Squares of differential operators for a quartic dispersion

(a) On the line, with p = −i d/dx, let H = p⁴ + 2px²p + 4x⁴ − (1/2)x². Enclose E₀, the infimum of ⟨H⟩.
(b) As in (a), with H = p⁴ + 2px²p + 4x⁴ − x².
(c) As in (a), with H = p⁴ + 2px²p + 4x⁴ − 2x².

Bounds are rounded outwards (lower ones down, upper ones up). Gaps and percentages come from the rounded numbers as printed.

(a) H is real, so take ψ real. Products are reduced by parts: ∫fψψ′ = −½∫f′ψ², ∫fψ′ψ″ = −½∫f′ψ′² and ∫fψψ″ = ∫(½f″ψ² − fψ′²).

The squares
  ‖ψ″ − x²ψ + ψ‖² = ⟨p⁴ + 2px²p − 2p² + x⁴ − 2x² − 1⟩
  3‖x²ψ − (1/2)ψ‖² = ⟨3x⁴ − 3x² + 3/4⟩
  2‖ψ′ + (3/2)xψ‖² = ⟨2p² + (9/2)x² − 3⟩
add up to ⟨H − 13/4⟩, so E₀ ≥ 13/4 = 3.25.

Mixing xψ′ into the squares does better:
  ‖ψ″ + 2x²ψ + (61/25)xψ′ + (6/5)ψ‖² = ⟨p⁴ + (1221/625)px²p − (121/25)p² + 4x⁴ − (246/25)x² + 314/125⟩
  (29/625)‖xψ′ + (20/29)ψ‖² = ⟨(29/625)px²p − 36/3625⟩
  (121/25)‖ψ′ + (168/121)xψ‖² = ⟨(121/25)p² + (28224/3025)x² − 168/25⟩
  (59/6050)‖xψ‖² = ⟨(59/6050)x²⟩
These add up to ⟨H − 3058/725⟩, so E₀ ≥ 3058/725 > 4.217.

The state e^(−3x²/4) has ⟨p⁴⟩ = 27/16, ⟨px²p⟩ = 3/4, ⟨x⁴⟩ = 1/3 and ⟨x²⟩ = 1/3, so E₀ ≤ 27/16 + 3/2 + 4/3 − 1/6 = 209/48 < 4.355.

The state (1 + x²/3)e^(−x²) has ⟨p⁴⟩ = 91/57, ⟨px²p⟩ = 179/228, ⟨x⁴⟩ = 299/912 and ⟨x²⟩ = 77/228, so E₀ ≤ 91/57 + 179/114 + 299/228 − 77/456 = 655/152 < 4.310.

So 4.217 ≤ E₀ ≤ 4.310, a gap of 2.8% of the height above the least value of H's Weyl symbol (3.29). Numerically (uncertified) E₀ ≈ 4.2783. On the same scale the lower bounds 3.250 and 4.217 miss it by 31% and 1.9%, and the upper bounds 4.355 and 4.310 by 2.3% and 0.96%.

(b) The squares
  ‖ψ″ − x²ψ + ψ‖² = ⟨p⁴ + 2px²p − 2p² + x⁴ − 2x² − 1⟩
  3‖x²ψ − (4/9)ψ‖² = ⟨3x⁴ − (8/3)x² + 16/27⟩
  2‖ψ′ + (4/3)xψ‖² = ⟨2p² + (32/9)x² − 8/3⟩
  (1/9)‖xψ‖² = ⟨(1/9)x²⟩
add up to ⟨H − 83/27⟩, so E₀ ≥ 83/27 > 3.074.

Mixing xψ′ into the squares does better:
  ‖ψ″ + 2x²ψ + (12/5)xψ′ + (6/5)ψ‖² = ⟨p⁴ + (44/25)px²p − (24/5)p² + 4x⁴ − (48/5)x² + 64/25⟩
  (6/25)‖xψ′ + (1/2)ψ‖² = ⟨(6/25)px²p − 3/50⟩
  (24/5)‖ψ′ + (4/3)xψ‖² = ⟨(24/5)p² + (128/15)x² − 32/5⟩
  (1/15)‖xψ‖² = ⟨(1/15)x²⟩
These add up to ⟨H − 39/10⟩, so E₀ ≥ 39/10 = 3.9.

The state e^(−2x²/3) has ⟨p⁴⟩ = 4/3, ⟨px²p⟩ = 3/4, ⟨x⁴⟩ = 27/64 and ⟨x²⟩ = 3/8, so E₀ ≤ 4/3 + 3/2 + 27/16 − 3/8 = 199/48 < 4.146.

So 3.900 ≤ E₀ ≤ 4.146, a gap of 7.8% of the height above the least value of H's Weyl symbol (3.16). Numerically (uncertified) E₀ ≈ 4.0968. On the same scale the lower bounds 3.074 and 3.900 miss it by 32% and 6.2%, and the upper by 1.6%.

(c) The squares
  ‖ψ″ − x²ψ + ψ‖² = ⟨p⁴ + 2px²p − 2p² + x⁴ − 2x² − 1⟩
  3‖x²ψ − (1/3)ψ‖² = ⟨3x⁴ − 2x² + 1/3⟩
  2‖ψ′ + xψ‖² = ⟨2p² + 2x² − 2⟩
add up to ⟨H − 8/3⟩, so E₀ ≥ 8/3 > 2.666.

The state e^(−2x²/3) has ⟨p⁴⟩ = 4/3, ⟨px²p⟩ = 3/4, ⟨x⁴⟩ = 27/64 and ⟨x²⟩ = 3/8, so E₀ ≤ 4/3 + 3/2 + 27/16 − 3/4 = 181/48 < 3.771.

So 2.666 ≤ E₀ ≤ 3.771, a gap of 37% of the height above the least value of H's Weyl symbol (2.97). Numerically (uncertified) E₀ ≈ 3.7244. On the same scale the lower bound misses it by 36%, and the upper by 1.6%.